Pairing of 20 active electrons in levels of a ring: quasi-spin bounds

Above four frozen levels, the model keeps six levels (m=±4, m=±5, m=±6, m=±7, m=±8, m=±9) at ε = 0, 9, 20, 33, 48, 65 (in model units), with room for Ω = 2, 2, 2, 2, 2, 2 time-reversed pairs. All 20 electrons are paired (seniority 0). With p_j pairs in level j, and S₊ = Σ S_j₊ creating a pair in any state,
H = 18 p₂ + 40 p₃ + 66 p₄ + 96 p₅ + 130 p₆ − G S₊S₋, G = 2.5.
Bound the lowest energy E in this sector.

Bounds are rounded outwards (lower ones down, upper ones up), and the terms that go into them to the safe side. Gaps come from the printed numbers, unless stated otherwise.

The levels are quasi-spins 1, 1, 1, 1, 1, 1, with S_j₊S_j₋ = p_j(Ω_j − p_j + 1). The Fermi sea p = (2, 2, 2, 2, 2, 0) gives E ≤ 440 − 2.5·(2·1 + 2·1 + 2·1 + 2·1 + 2·1) = 415. The total quasi-spin is ≤ 6, so its Casimir gives S₊S₋ ≤ 10·3 = 30 and E ≥ 440 − 2.5·30 = 365. The state φ that attains 30 fills each level to 5/6, and has energy (5/6)·700 − 75 ≤ 508.334.

Two-level pieces. Write H as a sum of five pieces, each with one step of the spectrum and a share of G, so that E is at least the sum of their minima. With q pairs above level k, a piece is tridiagonal in q, for two quasi-spins that Perron–Frobenius makes maximal.
k | piece | quasi-spins | q | lowest ≥
1 | 18 q − 0.0025 S₊S₋ | 1, 5 | 8 to 10 | 143.9349
2 | 22 q − 0.0025 S₊S₋ | 2, 4 | 6 to 8 | 131.9449
3 | 26 q − 0.0025 S₊S₋ | 3, 3 | 4 to 6 | 103.9549
4 | 30 q − 0.63 S₊S₋ | 4, 2 | 2 to 4 | 50.4621
5 | 34 q − 1.8625 S₊S₋ | 5, 1 | 0 to 2 | −22.8029
Piece 1 has diagonal (143.935, 161.95, 179.975) and off-diagonal −0.0025·(6, √20). Shifted by −143.9349, its pivots are 0.000100, 15.8, 36 > 0.
Piece 2 has diagonal (131.945, 153.95, 175.965) and off-diagonal −0.0025·(√56, √48). Shifted by −131.9449, its pivots are 0.000100, 18.5, 44 > 0.
Piece 3 has diagonal (103.955, 129.95, 155.955) and off-diagonal −0.0025·(√60, √60). Shifted by −103.9549, its pivots are 0.000100, 22.2, 52 > 0.
Summing all five, E ≥ 407.493.

Barta. No off-diagonal element of H is positive, so E is at least the least local energy Hψ/ψ of any ψ > 0. With the amplitude Π x_j^p_j on each placement of the 10 pairs, Hψ/ψ = Σ 2ε_j p_j − G[10 + (Σ p_j/x_j)(Σ (Ω_j − p_j) x_j)]. For x = 1, 0.87, 0.71, 0.52, 0.3, 0.054, the five lowest of the 21 fillings p and the highest are
(2, 2, 2, 2, 2, 0): 440 − 2.5·(10 + 17.6286·0.108) ≥ 410.240
(2, 2, 2, 0, 2, 2): 568 − 2.5·(10 + 50.8195·1.04) ≥ 410.869
(2, 2, 0, 2, 2, 2): 620 − 2.5·(10 + 51.84871·1.42) ≥ 410.937
(2, 2, 2, 2, 0, 2): 508 − 2.5·(10 + 47.999·0.6) ≥ 411.001
(2, 2, 1, 1, 2, 2): 594 − 2.5·(10 + 51.3341·1.23) ≥ 411.147
(1, 2, 2, 2, 2, 1): 570 − 2.5·(10 + 35.1471·1.054) ≥ 452.387
So E ≥ 410.240.

Pair vibrations (RPA). Close the lowest five levels, with ten pairs and energy 440. Let b = S_j₋/√Ω_j above and S_j₊/√Ω_j below. Then b†b is at most the number of excitations and [b, b†] ≤ 1, so Bogoliubov's sum of squares for true bosons, if stable, still bounds H from below. The modes solve
2/z + 2/(z − 18) + 2/(z − 40) + 2/(z − 66) + 2/(z − 96) + 2/(130 − z) = 1/2.5.
At z = 106.2898 the left side is at most 0.0188165 + 0.0226527 + 0.0301706 + 0.0496404 + 0.1943673 + 0.0843519 < 1/2.5, so this chemical potential is stable, and the roots below that are ≤ 3.1899, 22.1977, 45.0869, 72.1977 and 106.2898. Their shifts from the closed levels give the zero-point energy, so E ≥ 440 − (3.1899 − 0) − (22.1977 − 18) − (45.0869 − 40) − (72.1977 − 66) − (106.2898 − 96) ≥ 411.038.

Cauchy–Schwarz. Here the hole ordering S₊S₋ = S₋S₊ + 8 does better. With weights w = 0.038462, 0.044643, 0.055556, 0.078125, 0.147059, 0.636155 of sum 1, S₋S₊ ≤ Σ S_j₋S_j₊/w_j, so H ≥ Σ f_j(p_j) − 20 with convex f_j:
f₁ = −(2.5/0.038462)(p + 1)(2 − p), increments 0, 129.998
f₂ = 18 p − (2.5/0.044643)(p + 1)(2 − p), increments 18.000, 130.000
f₃ = 40 p − (2.5/0.055556)(p + 1)(2 − p), increments 40.000, 129.999
f₄ = 66 p − (2.5/0.078125)(p + 1)(2 − p), increments 66.000, 130.000
f₅ = 96 p − (2.5/0.147059)(p + 1)(2 − p), increments 96.000, 130.000
f₆ = 130 p − (2.5/0.636155)(p + 1)(2 − p), increments 130.000, 137.860
The 10 smallest increments end at 130.000 (next: 130.000) and give p = (2, 2, 2, 2, 2, 0), so E ≥ 0 + 36 + 80 + 132 + 192 − 7.8598 − 20 ≥ 412.140.

The projected BCS state (S₁₊ + 0.86 S₂₊ + 0.69 S₃₊ + 0.5 S₄₊ + 0.27 S₅₊ + 0.03 S₆₊)¹⁰|0⟩/10! has a squared norm of about 4.45×10⁻⁵, the t¹⁰ coefficient of (1 + t)² (1 + 0.7396 t)² (1 + 0.4761 t)² (1 + 0.25 t)² (1 + 0.0729 t)² (1 + 0.0009 t)². It has ⟨p⟩ ≈ 2.00, 2.00, 1.99, 1.99, 1.95, 0.0750 and, from unrounded values, Σ 2ε_j⟨p_j⟩ ≤ 444.04168 and ⟨S₊S₋⟩ ≥ 12.724457, so E ≤ 444.04168 − 2.5·12.724457 ≤ 412.2306. Barta's least and greatest local energies Hψ/ψ for a converged ψ > 0 (21 components, 20 ms) give 412.2045 ≤ E ≤ 412.2046, with ⟨p⟩ ≈ 2.00, 2.00, 1.99, 1.99, 1.95, 0.0775. That upper bound is a gain of 2.7954 on the sea, of which this projected state misses 0.93%.

The column G = 2.5 gives the gap from each lower bound above to 412.2046, as a share of that gain. The other two use their own gains, and retuned, unrounded bounds.
method | G = 0.625 | G = 2.5 | G = 10 | time
Casimir | 9898% | 1689% | 127% | <1 ms
two-level pieces | 126% | 169% | 16% | 0.1 s
Barta | 95% | 70% | 4.1% | 50 ms
bosons | 3.0% | 42% | 27% | 0.1 s
Cauchy–Schwarz | 0.050% | 2.3% | 27% | 50 ms